Casimir inequalities for the spin-3/2 Heisenberg two-leg ladder

Each cell n ∈ ℤ has spins aₙ and bₙ of length 3/2 (ħ = 1), and

H = Σₙ [aₙ·aₙ₊₁ + bₙ·bₙ₊₁ + aₙ·bₙ].

Bound the ground-state energy per cell, e, in exact rationals by adding angular momenta.

Bounds and percentage ranges are rounded outwards (lower ends down, upper ends up), but a fraction's decimal after ≈ is rounded to the nearest. The gap and percentages come from the printed bounds.

Averaged over n, let x = ⟨aₙ·aₙ₊₁ + bₙ·bₙ₊₁⟩/2 and y = ⟨aₙ·bₙ⟩, so that e = 2x + y. A block here is two groups of spins, with one coupling inside each and one between them. The pairs in a group of total length A add up to [A(A + 1) − Σs(s + 1)]/2, and groups of lengths A ≥ B have a scalar product in [−B(A + 1), AB]. A block's lowest level, averaged over its images under the lattice's symmetries, is a linear inequality on the means, and a linear program combines these.

Single bonds give x ≥ −15/4 and y ≥ −15/4, so e ≥ −15/2 − 15/4 = −45/4 = −11.25.

Blocks of three spins:
- a₂·(a₁ + a₃) ≥ −3/2×(3 + 1), so x ≥ −3 (the last optimum had −15/4).
- a₁·(b₁ + a₂) ≥ −3/2×(3 + 1), so x + y ≥ −6 (was −15/2).
Then e = x + (x + y) ≥ −3 − 6 = −9. An optimal point is x = −3, y = −3.

Blocks of four spins:
- a₂·(a₁ + b₂ + a₃) ≥ −3/2×(9/2 + 1), so 2x + y ≥ −33/4 (was −9).
Then e = (2x + y) ≥ −33/4 = −8.25. An optimal point is x = −9/4, y = −15/4. Such blocks of five or six gain nothing in x and y alone.

All two-group blocks of up to six among seven consecutive spins (ordered a₁, b₁, a₂, …), with 7 unknowns, stay at −33/4.

From above, take products of blocks in which two groups at full length are coupled to their least total spin. The projection theorem gives the moments, and a bond between blocks has their product. Periods of 1, 2, 3 and 4 cells were searched.
- Single spins, repeated every two cells: point a₁, b₂ up and b₁, a₂ down. Then x = −9/4 and y = −9/4, so e ≤ −27/4 = −6.75.
- Pairs: nothing lower was found.
- Up to five spins, repeated every four cells: couple a₁ + b₂ + a₃ (spin 9/2) with a₂ to total spin 3, pointing up, so that, for example, ⟨a₁·a₂⟩ = −11/4, ⟨aᶻ₁⟩ = 11/8 and ⟨aᶻ₂⟩ = −9/8; likewise b₃ + a₄ + b₅ with b₄, pointing down. Then x = (−4×11/4 − 4×121/64)/8 = −297/128 and y = (−2×121/64 − 2×11/4)/4 = −297/128, so e ≤ −891/128 ≈ −6.9609.

Numerically, locally translation-invariant density matrices on 6 spins certify e ≥ −8.118 (1 s for the best cluster tried), and a matrix-product state of bond dimension 32 certifies e ≤ −7.856 (1 s). The gap between the rational bounds −33/4 and −891/128 is 1.29, about 16% of |e| ≈ 7.856. By the numerical bounds, the rational lower bound's own error is 10 to 31% of that gap.

The matrix-product state has x = −2.585 and y = −2.686 (uncertified).

With coupling J on the y bonds, e = 2x + Jy. The inequalities above give:

J | optimal x, y | e ≥
0 to 1 | −3, −9/4 | −6 − (9/4)J
1 to 4 | −9/4, −15/4 | −9/2 − (15/4)J